Three lower bounds compared for a three-term power-law potential in three dimensions

(a) A particle in three dimensions has H = −∇² + V with V = r²/20 − 2/r + 4/r² (ħ²/2m = 1). E₀ is its lowest energy with angular momentum ℓ = 1. Bound E₀ by a solvable potential, by a factorization and by Temple's inequality.
(b) As in (a), with V = r²/20 − 4/r + 4/r².

Bounds are rounded outwards (lower ones down, upper ones up), and energy variances are rounded up. Gaps, percentages and ratios of misses come from the rounded numbers as printed.

(a) Writing ψ = rYf(r), with Y a spherical harmonic, makes f a radial function in 5 dimensions, with ∇²f = f″ + 4f′/r and weight r⁴.

The Kratzer potential V₀ = 4/r² − 6/r has levels eₙ = −9/(n + 3)². Since
  r(V − V₀ − 7/4) = r³/20 − 7r/4 + 4 = (r − 10/3)²(r/20 + 23/96) + (3/32)(r − 34/9)² ≥ 0
min–max gives E₀ ≥ −1 + 7/4 = 3/4.

For real W(r), integrating ‖f′ + Wf‖² by parts gives H = A†A + U, with A = d/dr + W and U = V + div W − W², where div W = W′ + 4W/r (it is enough to treat f that vanish near r = 0). As A†A ≥ 0, E₀ ≥ inf U, and a number lies under U if the difference can be written with no negative term. With W = br + a/r, U = (1/20 − b²)r² + 5b − 2ab − 2/r + (−a² + 3a + 4)/r², and inf U is largest near a = −0.339 and b = 0.224. For W = 11r/50 − 8/(25r),
  div W = 11/10 − 24/(25r²) and W² = 121r²/2500 − 88/625 + 64/(625r²)
  U = r²/625 + 1551/1250 − 2/r + 1836/(625r²)
  r²(U − 91/100) = r⁴/625 + 827r²/2500 − 2r + 1836/625 = r(r − 3)²(r/625 + 6/625) + (187/500)(r − 14/5)² + r/125 + 17/3125 ≥ 0
so E₀ ≥ 91/100 = 0.91.

Let E₁ be the next level in this sector. The isotonic potential V₀ = 49r²/1024 + 265/(256r²) has levels eₙ = (7/32)(4n + 45/8). Since
  r²(V − V₀ + 3/8) = 11r⁴/5120 + 3r²/8 − 2r + 759/256 = (256/759)(r − 759/256)² + 11r⁴/5120 + 229r²/6072 ≥ 0
min–max gives E₁ ≥ 539/256 − 3/8 = 443/256 > 17/10. If E₁ ≥ ρ, then (H − E₀)(H − ρ) ≥ 0, so a state of mean energy η < ρ and variance σ² gives Temple's bounds η − σ²/(ρ − η) ≤ E₀ ≤ η.

For f = φ = r e^(−r), (H + 1)f = (r²/20 + 4/r)φ. Averaging over the normalized φ², ⟨rⁿ⁺¹⟩/⟨rⁿ⟩ = (n + 7)/2, so ⟨1/r²⟩ = 2/15, ⟨1/r⟩ = 1/3, ⟨r⟩ = 7/2, ⟨r²⟩ = 14 and ⟨r⁴⟩ = 315. Then
  (f, (H + 1)f) = ⟨r²/20 + 4/r⟩ = 7/10 + 4/3 = 61/30
  ‖(H + 1)f‖² = ⟨r⁴/400 + 2r/5 + 16/r²⟩ = 63/80 + 7/5 + 32/15 = 1037/240
so η = −1 + 61/30 = 31/30 and σ² = 1037/240 − (61/30)² = 671/3600. Thus E₀ ≥ 31/30 − (671/3600)/(17/10 − 31/30) = 603/800 > 0.753.

So 0.910 ≤ E₀ ≤ 1.034, a gap of 15% of the height above the bottom of the well (0.813). Numerically (uncertified) E₀ ≈ 0.9624. On the same scale the lower bounds 0.750, 0.910 and 0.753 miss it by 26%, 6.4% and 26%, and the upper by 8.8%. Here the factorization comes 0.2094/0.0524 ≈ 4.0 times closer than Temple's inequality.

(b) The isotonic potential V₀ = 121r²/2500 − 81/(100r²) has levels eₙ = (11/50)(4n + 22/5). Since
  r²(V − V₀ + 5/6) = r⁴/625 + 5r²/6 − 4r + 481/100 = (400/481)(r − 481/200)² + r⁴/625 + 5r²/2886 ≥ 0
min–max gives E₀ ≥ 121/125 − 5/6 = 101/750.

With W = br + a, U = (1/20 − b²)r² − 2abr + 5b − a² + (4a − 4)/r + 4/r², and inf U is largest near a = 0.145 and b = 0.220. For W = 5r/24 + 1/6,
  div W = 25/24 + 2/(3r) and W² = 25r²/576 + 5r/72 + 1/36
  U = 19r²/2880 − 5r/72 + 73/72 − 10/(3r) + 4/r²
  r²(U − 37/200) = 19r⁴/2880 − 5r³/72 + 373r²/450 − 10r/3 + 4 = (r − 3)²[(19/2880)(r − 43/19)² + 721/9120] + (191/400)(r − 5/2)² ≥ 0
so E₀ ≥ 37/200 = 0.185.

With the same comparison to V₀ = 121r²/2500 − 81/(100r²), min–max gives E₁ ≥ 231/125 − 5/6 = 761/750 > 1.

For f = (1 + 5r/2)φ with φ = r e^(−3r/2), Hf = (r³/8 + r²/20 − 45r/8 + 71/4 − 10/r)φ. Averaging over the normalized φ², ⟨rⁿ⁺¹⟩/⟨rⁿ⟩ = (n + 7)/3, so ⟨1/r²⟩ = 3/10, ⟨1/r⟩ = 1/2, ⟨r⟩ = 7/3, ⟨r²⟩ = 56/9, ⟨r³⟩ = 56/3, ⟨r⁴⟩ = 560/9, ⟨r⁵⟩ = 6160/27 and ⟨r⁶⟩ = 24640/27. Then
  ‖f‖² = ⟨25r²/4 + 5r + 1⟩ = 350/9 + 35/3 + 1 = 464/9
  (f, Hf) = ⟨5r⁴/16 + r³/4 − 1121r²/80 + 155r/4 − 29/4 − 10/r⟩ = 175/9 + 14/3 − 7847/90 + 1085/12 − 29/4 − 5 = 679/45
  ‖Hf‖² = ⟨r⁶/64 + r⁵/80 − 1123r⁴/800 + 31r³/8 + 9893r²/320 − 3211r/16 + 6841/16 − 355/r + 100/r²⟩ = 385/27 + 77/27 − 7861/90 + 217/3 + 69251/360 − 22477/48 + 6841/16 − 355/2 + 30 = 563/90
so η = (679/45)/(464/9) = 679/2320 and σ² = (563/90)/(464/9) − (679/2320)² < 0.0357. Thus E₀ ≥ 679/2320 − 0.0357/(1 − 679/2320) > 0.242.

So 0.242 ≤ E₀ ≤ 0.293, a gap of 4.6% of the height above the bottom of the well (1.10). Numerically (uncertified) E₀ ≈ 0.2772. On the same scale the lower bounds 0.134, 0.185 and 0.242 miss it by 13%, 8.4% and 3.2%, and the upper by 1.4%. Here Temple's inequality comes 0.0922/0.0352 ≈ 2.6 times closer than the factorization.